A sum of squares for a multi-spin Ising model in a transverse field on a trigonal bipyramid

Each site has a spin ½ with Pauli matrices X, Y, Z, and a string is a product of these. Enclose the lowest eigenvalue E₀ of
  (a) H = −Z₁Z₂Z₃ − Z₁Z₂Z₄ − Z₁Z₂Z₅ − Z₁Z₃Z₄ − Z₁Z₃Z₅ − Z₂Z₃Z₄ − Z₂Z₃Z₅ − X₁ − X₂ − X₃ − X₄ − X₅
  (b) H = 2Z₁Z₂Z₃ + 2Z₁Z₂Z₄ − 2Z₁Z₂Z₅ − 2Z₁Z₃Z₄ + 2Z₁Z₃Z₅ + Z₂Z₃Z₄ + Z₂Z₃Z₅ − 3X₁ − X₂ − X₃ − X₄ − X₅

Bounds are rounded outwards (lower ones down, upper ones up). Unless stated otherwise, percentages come from the rounded numbers as printed.

(a) Giving each term its own lowest eigenvalue, E₀ ≥ −12. The aim is to write the energy as a constant plus squares A†A, whose means cannot be negative. H is unchanged by the site permutations (1 2 3), (1 2) and (4 5). Average the ground state over the group that these generate, and write ≃ between operators that then have equal means. Then H ≃ −Z₁Z₂Z₃ − 6Z₁Z₂Z₄ − 3X₁ − 2X₄. In A†A, two strings with real coefficients leave a cross term only if they commute, and a relative factor i reverses that. Take
  A₁ = 9 − Z₁Z₂Z₃ − 6Z₁Z₃Z₅ − 3Z₂Z₃Z₅ − 5X₃ + 2iY₁ + iY₂ − iY₃ + iY₄ + iY₅ − iZ₁Z₂Y₃ − iZ₁Z₃Y₄ + iZ₁Z₃Y₅ − Z₁Z₃
    A₁†A₁ = 164 − 28Z₁Z₂Z₃ − 108Z₁Z₃Z₅ − 54Z₂Z₃Z₅ − 88X₃ − 18Z₁Z₃ + 12Z₂Z₅ + 6Z₁Z₅ − 4X₁Z₂Z₃ − 2Z₁X₂Z₃ + 2Z₁Z₂X₃ + 2Z₂ + 38Z₁Z₂ − 24X₁Z₃Z₅ + 18Z₁X₃Z₅ − 12Z₁Z₃X₅ + 18Z₂X₃Z₅ − 12X₅ + 12Z₅ − 6X₂Z₃Z₅ − 6Z₂Z₃X₅ − 6Z₁Z₂X₅ + 6Z₁Z₂Z₅ − 10Z₃ + 10Z₁Y₃Y₄ − 10Z₁Y₃Y₅ + 4Y₁Y₂ − 4Y₁Y₃ + 4Y₁Y₄ + 4Y₁Y₅ − 4X₁Z₃ − 2Y₂Y₃ + 2Y₂Y₄ + 2Y₂Y₅ − 2Z₁Y₂Z₃Y₄ + 2Z₁Y₂Z₃Y₅ − 2Y₃Y₄ − 2Y₃Y₅ + 2Z₁X₃ − 2Z₁Z₂Y₃Y₄ − 2Z₁Z₂Y₃Y₅ + 2Z₂X₃ ≃ 164 − 28Z₁Z₂Z₃ − 156Z₁Z₂Z₄ − 88X₁ + 20Z₁Z₂ + 18Z₁Z₄ − 4Z₁Z₂X₃ − 8Z₁ + 6Z₁X₂Z₄ − 24Z₁Z₂X₄ − 12X₄ + 12Z₄ − 2Y₁Y₂ + 8Y₁Y₄ − 4Y₁Z₂Z₃Y₄
  A₂ = 3Z₁Z₂Z₃ − 9Z₂Z₃Z₄ + iY₃ − 4iY₄ − iY₁Z₂Z₃ + 8iZ₂Z₃Y₄ + 2Z₁Z₂ + 2Z₁Z₃ + 2Z₂Z₃
    A₂†A₂ = 184 − 54Z₁Z₄ + 6Z₁Z₂X₃ − 6X₁ + 12Z₃ + 12Z₂ + 12Z₁ − 18Z₂X₃Z₄ + 72Z₂Z₃X₄ − 144X₄ − 36Z₁Z₃Z₄ − 36Z₁Z₂Z₄ − 36Z₄ − 8Y₃Y₄ + 4Z₁X₃ + 4Z₂X₃ + 8Y₁Z₂Z₃Y₄ − 56Z₂Z₃ − 16Y₁Y₄ − 4X₁Z₃ − 4X₁Z₂ + 8Z₁Z₃ + 8Z₁Z₂ ≃ 184 − 54Z₁Z₄ + 6Z₁Z₂X₃ − 6X₁ + 36Z₁ − 18Z₁X₂Z₄ + 72Z₁Z₂X₄ − 144X₄ − 72Z₁Z₂Z₄ − 36Z₄ − 24Y₁Y₄ + 8Y₁Z₂Z₃Y₄ − 40Z₁Z₂
Let W = 3A₁†A₁ + A₂†A₂, and compare it with the energy term by term:
operator | coefficient in W | in 90H
Z₁Z₂Z₃ | 3·(−28) = −84 | −90
Z₁Z₂Z₄ | 3·(−156) − 72 = −540 | −540
X₁ | 3·(−88) − 6 = −270 | −270
X₄ | 3·(−12) − 144 = −180 | −180
Z₁Z₂ | 3·20 − 40 = 20 | 0
Z₁Z₄ | 3·18 − 54 = 0 | 0
Z₁Z₂X₃ | 3·(−4) + 6 = −6 | 0
Z₁ | 3·(−8) + 36 = 12 | 0
Z₁X₂Z₄ | 3·6 − 18 = 0 | 0
Z₁Z₂X₄ | 3·(−24) + 72 = 0 | 0
Z₄ | 3·12 − 36 = 0 | 0
Y₁Y₂ | 3·(−2) = −6 | 0
Y₁Y₄ | 3·8 − 24 = 0 | 0
Y₁Z₂Z₃Y₄ | 3·(−4) + 8 = −4 | 0
1 | 3·164 + 184 = 676 | 0
So 90H ≃ W − 676 − 6Z₁Z₂Z₃ − 20Z₁Z₂ + 6Z₁Z₂X₃ − 12Z₁ + 6Y₁Y₂ + 4Y₁Z₂Z₃Y₄. As ⟨W⟩ ≥ 0 and no string's mean exceeds 1 in size, E₀ ≥ (−676 − 6 − 20 − 6 − 12 − 6 − 4)/90 = −73/9 ≥ −8.1112.

For an upper bound, take these blocks side by side (unnormalized, with Z = 1 on ↑):
  7|↑↑↑⟩ + |↑↑↓⟩ + |↑↓↑⟩ + |↓↑↑⟩ on sites 1, 2 and 3, with ⟨X₁⟩ = ⟨X₂⟩ = ⟨X₃⟩ = 7/26, ⟨Z₁Z₂⟩ = ⟨Z₁Z₃⟩ = ⟨Z₂Z₃⟩ = 12/13, ⟨Z₁Z₂Z₃⟩ = 23/26
  5|↑⟩ + |↓⟩ on site 4, with ⟨X₄⟩ = 5/13, ⟨Z₄⟩ = 12/13
  5|↑⟩ + |↓⟩ on site 5, with ⟨X₅⟩ = 5/13, ⟨Z₅⟩ = 12/13
A term's mean is the product of its parts' means in the blocks. This gives ⟨H⟩ = −23/26 − (12/13)·(12/13) − (12/13)·(12/13) − (12/13)·(12/13) − (12/13)·(12/13) − (12/13)·(12/13) − (12/13)·(12/13) − 7/26 − 7/26 − 7/26 − 5/13 − 5/13 = −1280/169 ≤ −7.5739.

Hence −8.1112 ≤ E₀ ≤ −7.5739, a gap of 7.1% of the trial energy's depth below the spectrum's mean (at 0). Numerically (uncertified) E₀ ≈ −7.6702, so the lower bound has 82% of the slack. Of the unrounded lower bound's slack in the ground state, in shares rounded to add up, the squares in turn hold 43%, 9%, and the leftover terms 48%.

(b) Term by term, E₀ ≥ −19. H is unchanged by the site permutation (2 3)(4 5). Average the ground state over the group that this generates, and write ≃ between operators that then have equal means. Then H ≃ 2Z₁Z₂Z₃ + 4Z₁Z₂Z₄ − 4Z₁Z₂Z₅ + 2Z₂Z₃Z₄ − 3X₁ − 2X₂ − 2X₄. Take
  A₁ = 9 − 4Z₁Z₂Z₅ + 4Z₁Z₃Z₅ + 2Z₂Z₃Z₅ − 3X₁ − 2X₅
    A₁² = 130 − 72Z₁Z₂Z₅ + 72Z₁Z₃Z₅ + 36Z₂Z₃Z₅ − 54X₁ − 36X₅ − 32Z₂Z₃ − 16Z₁Z₃ + 16Z₁Z₂ − 12X₁Z₂Z₃Z₅ + 12X₁X₅ ≃ 130 − 72Z₁Z₂Z₅ + 72Z₁Z₂Z₄ + 36Z₂Z₃Z₄ − 54X₁ − 36X₄ − 32Z₂Z₃ − 12X₁Z₂Z₃Z₄ + 12X₁X₄
  A₂ = 2Z₂Z₃Z₅ + 5X₁ − 2X₅ + 2iY₁ − 2iY₁Z₂Z₃
    A₂†A₂ = 41 + 20X₁Z₂Z₃Z₅ − 20X₁X₅ − 20Z₁ + 20Z₁Z₂Z₃ − 8Z₂Z₃ ≃ 41 + 20X₁Z₂Z₃Z₄ − 20X₁X₄ − 20Z₁ + 20Z₁Z₂Z₃ − 8Z₂Z₃
  A₃ = 6 + 2Z₁Z₂Z₃ − 3X₃ + 3Z₂Z₃
    A₃² = 58 + 24Z₁Z₂Z₃ − 36X₃ + 36Z₂Z₃ + 12Z₁ ≃ 58 + 24Z₁Z₂Z₃ − 36X₂ + 36Z₂Z₃ + 12Z₁
Let W = 5A₁² + 3A₂†A₂ + 5A₃²:
operator | in W | in 90H
Z₁Z₂Z₃ | 3·20 + 5·24 = 180 | 180
Z₁Z₂Z₄ | 5·72 = 360 | 360
Z₁Z₂Z₅ | 5·(−72) = −360 | −360
Z₂Z₃Z₄ | 5·36 = 180 | 180
X₁ | 5·(−54) = −270 | −270
X₂ | 5·(−36) = −180 | −180
X₄ | 5·(−36) = −180 | −180
Z₂Z₃ | 5·(−32) + 3·(−8) + 5·36 = −4 | 0
X₁Z₂Z₃Z₄ | 5·(−12) + 3·20 = 0 | 0
X₁X₄ | 5·12 + 3·(−20) = 0 | 0
Z₁ | 3·(−20) + 5·12 = 0 | 0
1 | 5·130 + 3·41 + 5·58 = 1063 | 0
So 90H ≃ W − 1063 + 4Z₂Z₃. Thus E₀ ≥ (−1063 − 4)/90 = −1067/90 ≥ −11.8556.

For an upper bound, take these blocks side by side:
  |↑↑⟩ + 7|↑↓⟩ + |↓↓⟩ on sites 1 and 3, with ⟨X₁⟩ = ⟨X₃⟩ = 14/51, ⟨Z₁⟩ = 49/51, ⟨Z₃⟩ = −49/51, ⟨Z₁Z₃⟩ = −47/51
  7|↑↑⟩ + |↑↓⟩ + |↓↑⟩ on sites 2 and 5, with ⟨X₂⟩ = ⟨X₅⟩ = 14/51, ⟨Z₂⟩ = ⟨Z₅⟩ = 49/51, ⟨Z₂Z₅⟩ = 47/51
  |↑⟩ + 5|↓⟩ on site 4, with ⟨X₄⟩ = 5/13, ⟨Z₄⟩ = −12/13
This gives ⟨H⟩ = 2·(−47/51)·(49/51) + 2·(49/51)·(49/51)·(−12/13) − 2·(49/51)·(47/51) − 2·(−47/51)·(−12/13) + 2·(−47/51)·(49/51) + (49/51)·(−49/51)·(−12/13) + (47/51)·(−49/51) − 3·(14/51) − 14/51 − 14/51 − 5/13 − 14/51 ≤ −10.7831.

Hence −11.8556 ≤ E₀ ≤ −10.7831, a gap of 9.9% of the trial energy's depth below the spectrum's mean (at 0). Numerically E₀ ≈ −10.9968, so the lower bound has 80% of the slack. The squares hold 37%, 31%, 32%, and the leftover terms under 1%.